Two-mode Dicke model of 20 + 20 qubits

Qubits with Pauli matrices X, Y, Z form groups of N = 20 and 20, and Σₛ sums over group s. They couple to two untruncated modes through q = a + a†, q′ = b + b† and yₛ = ΣₛXᵢ/√Nₛ. In units of a's quantum,
H = a†a + 4b†b + 0.125Σ₁Zᵢ + Σ₂Zᵢ + 0.6qy₁ + 0.5qy₂ − 0.25q′y₁ + 0.2q′y₂.
Enclose the ground energy E over all spin sectors, and ⟨q²⟩.

Bounds are rounded outwards (lower ones down, upper ones up), and product states' energies are rounded up. Gaps come from the printed numbers.

With |A|² = A†A, a†a = |a − a†|²/4 + q²/4 − 1/2, so the commuting coordinates x = (q, q′, y₁, y₂) have the potential xᵀKx/4, with K = [1, 0, 1.2, 1; 0, 4, −0.5, 0.4; 1.2, −0.5, 0, 0; 1, 0.4, 0, 0]. The qubits' splittings are Δ = 0.25, 2. If each group were an oscillator (Holstein–Primakoff), the squared frequencies would be the eigenvalues of diag(1, 4, 0.25, 2)(K + diag(0, 0, 0.25, 2)), so z⁴ − 21.0625z³ + 81.4225z² − 27.315z − 20.1992 = 0 and z ≈ −0.347, 0.805, 4.48, 16.1. A negative root means that ⟨X⟩ = 0 is unstable at large N, so there is no estimate. A product state with ⟨X⟩ = 0.994, 0.679, and each mode in its best Gaussian state, gives E ≤ −32.5378. Ritz's method on 19968 permutation-symmetric states about it gives E ≤ −32.5818, a gain of C ≈ 0.0440.

From below, subtract |A|²/4 for one operator A on each mode and each qubit, as if the ground state were a Gaussian in x.
For a: A = (a − a†) + 0.9237q − 0.0051q′ + 1.4458y₁ + 0.4279y₂. Its commutator leaves (0.9237 − 1)/2 = −0.03815.
For b: A = 2(b − b†) − 0.0102q + 1.9988q′ − 0.2342y₁ + 0.1485y₂. Its commutator leaves (3.9976 − 4)/2 = −0.0012.
For a qubit of group 1: A = −icY + 1.5115(X − y₁/√20) + (0.0303q − 0.0024q′ + 0.064y₁ − 0.0086y₂)/√20. Its own X has the weight 1.5115 + (0.064 − 1.5115)/20 = 1.439125, so c = 0.25/1.439125 ≈ 0.17372 makes the commutator supply 0.125Z. In the sum over the group, Σ(X − y/√N)² = N − y² and its cross terms cancel, so the group costs 20(c² + 1.5115²)/4 ≤ 11.5741.
For a qubit of group 2: A = −icY + 1.6529(X − y₂/√20) + (0.3815q + 0.0661q′ − 0.367y₁ + 1.5894y₂)/√20. Its own X has the weight 1.6529 + (1.5894 − 1.6529)/20 = 1.649725, so c = 2/1.649725 ≈ 1.212323, and the cost is 20(c² + 1.6529²)/4 ≤ 21.0091.
Let W's rows be the linear forms in x that end each A. What is left of K is
K + diag(0, 0, 1.5115², 1.6529²) − WᵀW = [0.00021393, −0.0000458, 0.000197, 0.00016795; −0.0000458, 0.00039758, −0.00009516, 0.00028051; 0.000197, −0.00009516, 0.00065997, −0.00001892; 0.00016795, 0.00028051, −0.00001892, 0.00066143].
That is positive semidefinite, with the nonzero pivots 2.1e-4, 3.9e-4, 4.7e-4, 2.4e-4, so E ≥ −0.03815 − 0.0012 − 11.5741 − 21.0091 = −32.62255.

With more digits, and with parts of W left out:
restriction | lower bound | gap/C | time
no x in the modes' A (adiabatic) | −35.038 | 56 | 20 ms
W diagonal | −34.283 | 39 | 20 ms
no q or q′ in the qubits' A | −32.711 | 2.9 | 20 ms
no y in the modes' A | −33.077 | 11 | 20 ms
no restriction | −32.6195 | 0.86 | 20 ms

Re-optimized squares give H + 0.01q² ≥ −31.9438 and H − 0.01q² ≥ −33.3662. Subtracting E ≤ −32.5818 and dividing shows 63.8 ≤ ⟨q²⟩ ≤ 78.44 in the ground state, where a's vacuum has 1.

With one thing changed, and C taken afresh in each row:
change | product state's ⟨X⟩ | its energy | oscillator estimate | E | gap/C
mode–qubit couplings × 0.25 | 0, 0 | −22.500000 | −22.527801 | [−22.527620, −22.527596] | 8.7e-4
× 0.5 | 0.806, 0.132 | −22.853 | unstable | [−22.948, −22.908] | 0.73
× 0.75 | 0.974, 0.396 | −25.893 | unstable | [−25.973, −25.943] | 0.60
× 1.5 | 0.999, 0.921 | −58.503 | unstable | [−58.571, −58.519] | 3.3
× 2 | 1, 0.974 | −99.117 | unstable | [−99.195, −99.153] | 1.2
each N × 4 | 0.994, 0.679 | −130.151 | unstable | [−130.233, −130.195] | 0.86
each N × 20 | 0.994, 0.679 | −650.757 | unstable | [−650.839, −650.801] | 0.86